Weighted Anderson clusters for a spin-(½, ½, 1) Heisenberg strip with three sites, one square and two pentagons per cell

Each cell n ∈ ℤ has spins aₙ, bₙ and cₙ of lengths ½, ½ and 1 (ħ = 1), and

H = Σₙ [aₙ·cₙ + aₙ·aₙ₊₁ + aₙ·bₙ₊₁ + bₙ·cₙ₊₁ + cₙ·aₙ₊₂].

Bound the ground-state energy per cell, e, by sharing each coupling among its copies in a finite cluster, equally and then optimally.

Gaps come from the printed, rounded bounds.

If the translates of K add up to H, then e is at least K's lowest level. All bounds are verified and rounded outwards. On the consecutive sites a₁, b₁, c₁, a₂, b₂, c₂, a₃ (written a₁…a₃), equal shares give

K = (1/2) (a₁·c₁ + a₂·c₂ + a₁·a₂ + a₂·a₃) + a₁·b₂ + b₁·c₂ + c₁·a₃.

The sectors of K begin at −3.453 for total spin ½ (19 multiplets), −2.961 for 3/2 (24), −1.597 for 5/2 (16), 0.035 for 7/2 (6) and 2 for 9/2 (1). So e ≥ −3.453.

The lowest multiplet has ⟨a₁·c₁⟩ = −0.51 and ⟨a₂·c₂⟩ = −0.91; ⟨a₁·a₂⟩ = −0.177 and ⟨a₂·a₃⟩ = −0.167. To first order, moving part of a positive coupling to a copy with a higher mean raises the level. Optimizing and rounding gives

K = 0.9 a₁·c₁ + 0.1 a₂·c₂ + 0.5 a₁·a₂ + 0.5 a₂·a₃ + a₁·b₂ + b₁·c₂ + c₁·a₃.

The sectors of K begin at −3.3711 for total spin ½, −3.277 for 3/2, −1.838 for 5/2, −0.319 for 7/2 and 2 for 9/2. So e ≥ −3.372.

Matrix-product states of bond dimension χ give e ≤ −1.720 (χ = 2), −2.036 (χ = 4), −2.293 (χ = 8), −2.344 (χ = 16), −2.382 (χ = 32) and −2.392 (χ = 48). For 7 of the 14 clusters tried, picked by their results, the table has the lower bound with equal shares, that level's total spin, and the bound with optimized shares. A gap is the distance to −2.392 as a fraction of |e| ≈ 2.392.

cluster | spins | states | equal shares | total spin | gap | optimized | gap | time
c₁…c₃ | 7 | 432 | −3.211 | 0 | 34% | −3.199 | 34% | 0.04 s
b₁…c₃ | 8 | 864 | −3.175 | ½ | 33% | −3.172 | 33% | 0.09 s
a₁…c₃ | 9 | 1728 | −3.003 | 0 | 26% | −2.682 | 12% | 0.4 s
b₁…a₄ | 9 | 1728 | −3.152 | 1 | 32% | −3.115 | 30% | 0.1 s
c₁…b₄ | 9 | 1728 | −3.082 | 1 | 29% | −2.867 | 20% | 0.2 s
a₁…a₄ | 10 | 3456 | −2.954 | ½ | 23% | −2.641 | 10% | 0.5 s
b₁…c₄ | 11 | 10368 | −2.712 | 3/2 | 13% | −2.639 | 10% | 1 s

So −2.639 ≤ e ≤ −2.392. The lower bound comes from the row b₁…c₄, whose shares are listed below. Optimized, a₁…c₃ already beats the −2.712 of eleven spins with equal shares. On a₁…c₃ optimizing gains 0.321. With the rest kept equal, reweighting aₙ·cₙ alone recovers 36% of the unrounded gain; aₙ·aₙ₊₁ alone, 2%; aₙ·bₙ₊₁ alone, 22%; bₙ·cₙ₊₁ alone, 0.2% (separate gains need not add up).

On b₁…c₄, the rounded shares below, listed from left to right, prove e ≥ −2.639. At the optimum, some state of the lowest level gives all copies of a term one mean. The means are uncertified.

term | copies' means at equal shares | new shares | common mean at the optimum | trial state
aₙ·cₙ | −0.74, −0.49, −0.59 | 0.26, 0.15, 0.59 | −0.534 | −0.522
aₙ·aₙ₊₁ | −0.28, −0.23 | 0.32, 0.68 | −0.277 | −0.250
aₙ·bₙ₊₁ | −0.11, −0.35 | 0.89, 0.11 | −0.244 | −0.033
bₙ·cₙ₊₁ | −0.89, −0.98, −0.93 | 0.26, 0.03, 0.71 | −0.870 | −0.956
cₙ·aₙ₊₂ | −0.71, −0.67 | 0.24, 0.76 | −0.714 | −0.632

Periodic rings have the uncertified energies per cell −2.1890 for 3 cells (above [−2.639, −2.392]) and −2.3417 for 4 (above).

With coupling J on cₙ·aₙ₊₂, the cluster a₁…a₃ has these rounded best shares. The upper bounds use χ ≤ 16.

J | equal-share bound | shares of aₙ·cₙ | aₙ·aₙ₊₁ | e ≥ | e ≤
0.25 | −2.752 | 0.75, 0.25 | 0.75, 0.25 | −2.689 | −2.139
0.5 | −2.977 | 0.9, 0.1 | 0.7, 0.3 | −2.910 | −2.155
1.5 | −3.942 | 1, 0 | 0.5, 0.5 | −3.854 | −2.718
2 | −4.435 | 1, 0 | 0.25, 0.75 | −4.330 | −3.168